Weighted cluster bounds for the t–J model on the face-centred cubic lattice at n = 2/3

Spin-½ electrons move on an infinite three-dimensional lattice, and the operators c are projected so that no site is doubly occupied. The bond vectors, in the lattice basis, are (1,0,0), (0,1,0), (0,0,1), (1,0,−1), (1,−1,0), (0,1,−1). Each site has twelve bonds.

  H = Σ_bonds [−t T_ij + J(S_i·S_j − (1/4) n_i n_j)],

with T_ij = Σ_σ (c†_iσ c_jσ + h.c.), n_i = n_i↑ + n_i↓ and S_i the spin at i. Here t = −1 and J = 1. There are n = 2/3 electrons per site, and e is the ground-state energy per site. How well do clusters of 2 to 10 sites bound e from below?

Bounds are rounded outwards (lower ones down, upper ones up), and a tiny safety margin can shift even round values. Unless stated otherwise, gaps and percentages come from the printed numbers.

Single bonds. First write H as a sum of two-site operators h.
  6 per cell: h = T_12 + S_1·S_2 − 0.25 n_1 n_2. With N = 0 to 2 electrons the lowest levels are 0, −1 and −1.
A bond holds N = 4/3 on average, and the cheapest mixture has N = 1 and 2, with weights 2/3 and 1/3, so e ≥ 6 × [2/3 × (−1) + 1/3 × (−1)] = −6.0000.

Upper bounds come from trial states. Uncorrelated sites, filled at random, have energy −2/3. A Fermi sea with one fixed spin direction on each site (hardly any net spin) gives e ≤ −1.6763. Separate rods holding 13/24 of the bonds, in matrix-product states of bond dimension 120, give e ≤ −1.7020. A gap is the distance from a lower bound to −1.7020, relative to the energy −2/3 + 1.7020 ≈ 1.0353 gained over the uncorrelated sites.

Anderson's clusters. Averaging a ground state over the lattice's symmetries keeps its energy and gives equivalent terms equal means. So if a cluster operator h has the same total coefficient, for each type of term, as one cell of H − μ Σ n_i, then e − (2/3)μ = ⟨h⟩, which is at least the lowest level λ of h over all sectors of particle number and Sᶻ. Each bound has its own best μ, and a cluster's means refer to a mixture of the lowest states of h with the right density. The table gives the lower bound on e when each total is shared equally, and when the shares are optimized. Sites are named by position, so 100 is the site at (1,0,0).
row | sites | shape | bonds | largest sector | equal weights | optimized | gap | seconds
(a) | 000 001 010 | triangle | 3 | 6 | −4.0001 | −4.0001 | 222% | <0.1
(b) | 000 001 010 100 | complete graph | 6 | 12 | −3.3334 | −3.3334 | 158% | <0.1
(c) | 010 011 100 101 110 | four triangles | 8 | 30 | −3.5128 | −3.3861 | 163% | <0.1
(d) | 001 002 010 011 101 | five triangles | 8 | 30 | −3.4496 | −3.2374 | 148% | 0.1
(e) | 001 010 011 100 101 110 | eight triangles | 12 | 90 | −3.3861 | −3.3861 | 163% | <0.1
(f) | 011 012 021 101 110 111 | eight triangles | 11 | 90 | −3.2400 | −3.0581 | 131% | 0.1
(g) | 001 002 010 011 100 101 110 | eleven triangles | 15 | 210 | −3.0665 | −2.9826 | 124% | 0.3
(h) | 011 012 020 021 101 110 111 | ten triangles | 14 | 210 | −3.2132 | −2.9714 | 123% | 0.4
(i) | 002 003 011 012 101 102 110 111 | 14 triangles | 18 | 560 | −2.9498 | −2.9043 | 116% | 0.5
(j) | 010 011 012 020 021 101 110 111 | 13 triangles | 17 | 560 | −3.0945 | −2.8864 | 114% | 0.9
(k) | 000 001 002 010 011 020 100 101 110 | 17 triangles | 21 | 1680 | −2.9634 | −2.8379 | 110% | 1
(l) | 011 012 021 101 102 110 111 112 201 | 16 triangles | 20 | 1680 | −3.0244 | −2.8187 | 108% | 1
(m) | 001 002 010 011 012 100 101 102 110 111 | 20 triangles | 25 | 4200 | −2.9126 | −2.7710 | 103% | 3
(n) | 011 012 021 101 102 110 111 112 120 201 | 18 triangles | 23 | 4200 | −3.0282 | −2.7534 | 102% | 8
With equal weights (c), (d), (e), (j), (k), (l) and (n) each lose to some smaller cluster. Optimized, (i) with 8 sites beats every equal-weight row. At equal size, optimized (f) beats (e), (h) beats (g), (j) beats (i), (l) beats (k) and (n) beats (m) despite having fewer bonds.

Number the sites as listed, from 1. Row (c) has bonds 12 13 15 24 25 34 35 45. Its optimized weights, at μ = 0.08, round to
  h = 3.02(T_12 + T_13 + T_24 + T_34)/4 + 2.98(T_15 + T_25 + T_35 + T_45)/4 + 1.9(S_1·S_2 + S_1·S_3 + S_2·S_4 + S_3·S_4)/4 + 4.1(S_1·S_5 + S_2·S_5 + S_3·S_5 + S_4·S_5)/4 − 0.24(n_1 n_2 + n_1 n_3 + n_2 n_4 + n_3 n_4)/4 − 1.26(n_1 n_5 + n_2 n_5 + n_3 n_5 + n_4 n_5)/4 − 1.04(n_1 + n_2 + n_3 + n_4)/4 + 0.96 n_5.
With 0, 1, 2, … electrons the lowest levels are about 0.00, −1.77, −2.92, −3.440, −3.439, −3.08. The proved minimum gives e ≥ −3.4402 + 0.08 × 2/3 ≥ −3.3869. A separate certificate, not shown, has less rounded coefficients, and its own minimum over all particle numbers gives −3.3861.

Row (d) has bonds 12 13 14 15 24 25 34 45. Its optimized weights, at μ = −1.72, round to
  h = 3.28(T_12 + T_15 + T_24 + T_45)/4 + 1.04(T_13 + T_34)/2 + 1.08 T_14 + 0.6 T_25 + 3.33(S_1·S_2 + S_1·S_5 + S_2·S_4 + S_4·S_5)/4 + 0.54(S_1·S_3 + S_3·S_4)/2 + 1.49 S_1·S_4 + 0.64 S_2·S_5 − 0.24(n_1 n_2 + n_1 n_5 + n_2 n_4 + n_4 n_5)/4 − 0.61(n_1 n_3 + n_3 n_4)/2 − 0.57 n_1 n_4 − 0.08 n_2 n_5 + 1.3(n_1 + n_4)/2 + 0.22(n_2 + n_5)/2 + 0.2 n_3.
The levels are about 0.00, −0.73, −2.087, −2.093, −2.097, −1.38. The proved minimum gives e ≥ −2.0968 − 1.72 × 2/3 ≥ −3.2435. A separate certificate with less rounded coefficients gives −3.2374.

Row (f) has bonds 12 13 14 15 16 23 26 36 45 46 56. Its optimized weights, at μ = −1.59, round to
  h = 4.3(T_12 + T_13 + T_14 + T_15 + T_26 + T_36 + T_46 + T_56)/8 + 0.94 T_16 + 0.76(T_23 + T_45)/2 + 4.21(S_1·S_2 + S_1·S_3 + S_1·S_4 + S_1·S_5 + S_2·S_6 + S_3·S_6 + S_4·S_6 + S_5·S_6)/8 + 1.04 S_1·S_6 + 0.75(S_2·S_3 + S_4·S_5)/2 + 0.35(n_1 n_2 + n_1 n_3 + n_1 n_4 + n_1 n_5 + n_2 n_6 + n_3 n_6 + n_4 n_6 + n_5 n_6)/8 − 0.75 n_1 n_6 − 1.1(n_2 n_3 + n_4 n_5)/2 + 0.62(n_1 + n_6)/2 + 0.97(n_2 + n_3 + n_4 + n_5)/4.
The levels are about 0.00, −0.63, −2.003, −1.987, −1.999, −1.994, −1.25. The proved minimum gives e ≥ −2.0028 − 1.59 × 2/3 = −3.0628. A separate certificate with less rounded coefficients gives −3.0581.

Row (l) has bonds 12 13 14 16 17 23 25 27 28 37 45 46 47 49 57 58 59 67 78 79. In its certificate, at μ = −1.43, h is the sum over rows of the coefficient times the average of the operators.
operators | equal share | mean at equal shares (uncertified) | optimized coefficient, rounded
T_ij, total 6:
  T_12, T_14, T_25, T_45 | 1/5 | −0.13 | 1.06
  T_13, T_16, T_23, T_28, T_46, T_49, T_58, T_59 | 2/5 | −0.34 | 1.48
  T_17, T_27, T_47, T_57 | 1/5 | −0.16 | 2.32
  T_37, T_67, T_78, T_79 | 1/5 | −0.45 | 1.14
S_i·S_j, total 6:
  S_1·S_2, S_1·S_4, S_2·S_5, S_4·S_5 | 1/5 | −0.26 | 0.76
  S_1·S_3, S_1·S_6, S_2·S_3, S_2·S_8, S_4·S_6, S_4·S_9, S_5·S_8, S_5·S_9 | 2/5 | −0.07 | 1.26
  S_1·S_7, S_2·S_7, S_4·S_7, S_5·S_7 | 1/5 | −0.03 | 2.68
  S_3·S_7, S_6·S_7, S_7·S_8, S_7·S_9 | 1/5 | −0.09 | 1.3
n_i n_j, total −1.5:
  n_1 n_2, n_1 n_4, n_2 n_5, n_4 n_5 | 1/5 | 0.63 | −0.28
  n_1 n_3, n_1 n_6, n_2 n_3, n_2 n_8, n_4 n_6, n_4 n_9, n_5 n_8, n_5 n_9 | 2/5 | 0.39 | −0.79
  n_1 n_7, n_2 n_7, n_4 n_7, n_5 n_7 | 1/5 | 0.54 | −0.83
  n_3 n_7, n_6 n_7, n_7 n_8, n_7 n_9 | 1/5 | 0.32 | 0.4
n_i, total 1.43:
  n_1, n_2, n_4, n_5 | 4/9 | 0.80 | 1.21
  n_3, n_6, n_8, n_9 | 4/9 | 0.53 | 0.04
  n_7 | 1/9 | 0.69 | 0.18
The levels are about 0.00, −0.78, −1.34, −1.53, −1.72, −1.868, −1.866, −1.864, −1.828, −1.15. The proved minimum gives e ≥ −1.8680 − 1.43 × 2/3 ≥ −2.8214. A separate certificate with less rounded coefficients gives −2.8187. Equal weights let ⟨T_12⟩ exceed ⟨T_37⟩ by 0.32, and the optimum brings both to about −0.29.

Reweighting (l) gains 0.2057, or 16% of its gap at equal weights. By the unrounded bounds of separate runs, reweighting only T_ij gives 39% of that gain, only n_i n_j gives 27%, only n_i gives 21% and only S_i·S_j gives 16%. Reweighting all but T_ij gives 49%, all but n_i n_j gives 94%, all but n_i gives 98% and all but S_i·S_j gives 56%.

The gap 1.1167 of (l) splits among the terms of H by the difference of their uncertified means:
term | coefficient per site | mean in the bound | in the best trial state | part of the gap
T_ij | 6 | −0.285 | −0.140 | 0.870
S_i·S_j | 6 | −0.082 | −0.036 | 0.276
n_i n_j | −1.5 | 0.410 | 0.429 | −0.029

Result: −2.7534 ≤ e ≤ −1.7020, a gap of 102%. The lower bound comes from row (n), by a separate certificate that is not shown. The best mean-field energy found, −1.6763, is too high by 0.0257 to 1.0771.